Ground state of 14 particles with the Coulomb repulsion 1/r in a 2D quartic trap

14 identical classical particles move in 2 dimensions, each with the energy U = ρ⁴/4 at distance ρ from the centre. Each of the 91 pairs adds v = 1/r, with r the straight-line distance. Enclose the lowest energy E₀ over all configurations.

Bounds, including the cost of any other n, are rounded outwards (lower ones down, upper ones up). Gaps come from the printed bounds, and shares of the gap are rounded so that they add up.

The tangent in r² at r = 1.98 gives v ≥ 0.75757 − 0.064414r² (rounded outwards). As Σ_pairs r² ≤ 14 Σρ², each particle is left with U − 0.901796ρ² ≥ −0.81324, and E₀ ≥ 57.5. A regular 14-gon at ρ = 1.44 has the distances 0.641, 1.25, 1.796, 2.252, 2.595, 2.808, 2.88. Unrounded, they give v = 1.560, 0.8003, 0.5569, 0.4441, 0.3854, 0.3562, 0.3472, with U = 1.07495, so E₀ ≤ 74.93.

The best of 600 numerical descents (one mirror line), with its particles grouped by ρ, and with distances and energies from the unrounded positions:
particles | ρ | azimuths φ (°) | nearest r | ΣU | Σv within
3 | 0.643 | 55 175 295 | 0.91 to 0.93 | 0.12785 | 2.69558
11 | 1.46 to 1.55 | 0 32 66 99 131 163 197 229 261 295 328 | 0.81 to 0.88 | 14.31264 | 32.17756
Pairs between rows add 22.88883. The total, verified and rounded up, gives E₀ ≤ 72.2025.

Let K(x, x′) = Σ_m K_m(ρ, ρ′) cos m(φ − φ′). If each K_m is a positive semidefinite form in a few functions of ρ, then Σ_ij K, with i = j included, is a sum of squares. Subtracting it and sharing the one-body terms among the pairs gives E₀ ≥ 91 min [v − 2K(x, x′) + W(x) + W(x′)] with W = [U − K(x, x)]/13. With functions adapted to the trial configuration above, a semidefinite program picks K at sampled positions, and the minimum is then bounded rigorously on small cells, and far out by the growth of U. Its dual, the relaxed optimum, is a pair distribution that no configuration need have. The table gives its (uncertified) particle count and mean ρ in zones cut midway between the rows above. Gaps are relative to 14a|v′(a)| = 16.8, with a = 0.832 the median nearest distance.
functions for m = 0, 1, … | relaxed optimum | lower bound | gap | seconds
3 1 1 1 | 0.42 at 0.63, 13.58 at 1.36 | 67.26 | 29% | 6.8
4 2 2 1 1 1 | 1.58 at 0.53, 12.42 at 1.44 | 70.30 | 11% | 6.7
5 3 3 2 2 2 1 1 1 | 2.95 at 0.67, 11.05 at 1.51 | 71.840 | 2.2% | 7.2
6 5 4 4 4 3 3 2 2 2 1 1 1 | 3.2 at 0.67, 10.8 at 1.52 | 72.1796 | 0.14% | 12
8 7 6 6 6 5 5 4 4 3 3 3 2 2 2 1 1 1 | 3.14 at 0.66, 10.86 at 1.51 | 72.1937 | 0.052% | 18

A harmonic costs nothing on a thin ring where its own sum vanishes. On the trial's largest row, the unrounded angles give Σ_ij cos m(φ − φ′) = 4×10⁻⁸, 2×10⁻⁵, 0.05, 1×10⁻⁸, 0.003, 0.002, 2×10⁻⁷, 0.31, 0.0002, 2×10⁻⁵, 119.78, 1×10⁻⁷, 0.001, 0.99 for m = 1 to 14. Of the best kernel's gap of 0.0088 (with shares from unrounded values), 17% is the trial's Σ_ij K, led by m = 0 (8%) and m = 6 (5%). Passing from sampled positions to whole cells loses 66%, and the rest is pairs above the minimum.

The number n of particles with ρ < 1.0625 is 3 in the trial and 3.14 in the best kernel's relaxed optimum. Once n is fixed, pairs with two, one or no particles there can have separate minima. For n = 3 a new kernel gives 3 × 0.7665057 + 33 × 0.793145 + 55 × 0.794938 ≥ 72.1948. One more kernel is made for n = 0 to 2 together and one for n = 4 to 14 together (65 s in all), and each n takes the best bound from any kernel, the earlier ones included:
n | E, at least
0 | 72.7246
1 | 72.5664
2 | 72.3743
3 | 72.1948
4 | 72.2648
5 | 72.4321
6 to 14 | 72.6058
Every ground state thus has n = 3, and any other n costs at least 0.062 more. In all, 72.1948 ≤ E₀ ≤ 72.2025, a gap of 0.046% against the tangent's 88%.